A two-dimensional exciton near a metal gate

At the distance d = 1 begins a metal, so v = 1/r − 1/√(r² + 4). In excitonic units the relative motion in the continuum plane has H = −½∇² + V, with V = −v. Enclose E, the lowest level with angular momentum m = 0.

Bounds are rounded outwards (lower ones down, upper ones up), and coefficients so as to raise the parabola. Gaps and percentages come from the printed numbers.

Near 0, v ≈ 1/r − 0.5, and far out v ≈ 2/r³. Since V ≥ −1/r, the Coulomb level with no nodes, n = 1/2, gives E ≥ −1²/(2·0.5²) = −2. V is concave in r², so it lies below the parabola −0.764 + 0.25r² that touches at r = 1.2. Its frequency is ω = √0.5, so E ≤ −0.764 + ω ≤ −0.056.

The positive function ψ = (r + 28)^(−33.6) exp(−0.8r) has
  Hψ/ψ = V − 0.32 + 1/r − 27.48/(r + 28) − 581.28/(r + 28)².
Interval arithmetic shows that this exceeds −1.55 everywhere, so by Barta's theorem E does too.
Some values, each from the unrounded v:
r | r·v | V | parabola | Hψ/ψ
0.02 | 0.990 | −49.5 | −0.764 | −1.54
0.05 | 0.975 | −19.5 | −0.763 | −1.54
0.1 | 0.950 | −9.50 | −0.762 | −1.53
0.3 | 0.852 | −2.84 | −0.742 | −1.52
0.4 | 0.804 | −2.01 | −0.724 | −1.52
0.5 | 0.757 | −1.51 | −0.702 | −1.51
0.8 | 0.629 | −0.786 | −0.604 | −1.51
1 | 0.553 | −0.553 | −0.514 | −1.51
3 | 0.168 | −0.0560 | 1.49 | −1.53

Temple's E ≥ ⟨H⟩ − variance/(ρ − ⟨H⟩) needs a floor ρ under all but one level of m = 0. Counting nodes in a staircase below V gives ρ = −0.01. The trial φ = exp(−2r) has Hφ = (−2)exp(−2r) + (V + 1/r)φ, so ⟨H⟩ ≈ 2.000 − 3.520 = −1.520, the first term being kinetic, with variance 5.96e-4. Subtracting 5.96e-4/1.51 gives E ≥ −1.521.

Lehmann's and Ritz's bounds from (1 + (α − 2)r)exp(−αr), with a geometric sequence of α chosen afresh in each row. The moments (uncertified) are Ritz's, and the variance is that of the mixture with the highest Temple bound. Gaps are relative to the binding at the best upper bound.
functions | first α | ratio | ⟨r⟩ | ⟨v⟩ | variance | lower | upper | gap/binding | seconds, given the α
1 | 2 | – | 0.500 | 3.52 | 6.0e-4 | −1.52003 | −1.51962 | 2.7e-4 | 0.1
2 | 1.7 | 1.2 | 0.507 | 3.48 | 7.6e-6 | −1.5198939 | −1.5198888 | 3.4e-6 | 0.02
3 | 2 | 1.2 | 0.507 | 3.49 | 7.4e-6 | −1.5198915 | −1.5198892 | 1.5e-6 | 0.03
5 | 2 | 1.2 | 0.507 | 3.49 | 3.2e-7 | −1.519890305 | −1.519890239 | 4.3e-8 | 0.04

So −1.519890305 ≤ E ≤ −1.519890239. Half of the variance comes from r < 1.3 with one function, and from r < 3.0 with 5. Relative to the binding energy, the earlier lower bounds fall short of the best upper one by 32% (Coulomb) and 2.0% (Barta).

Varying d:
d | lower | upper
0.35 | −0.8532 | −0.8531
0.7 | −1.3375 | −1.3374
1 | −1.5199 | −1.5198
1.4 | −1.6507 | −1.6506
2.8 | −1.8225 | −1.8224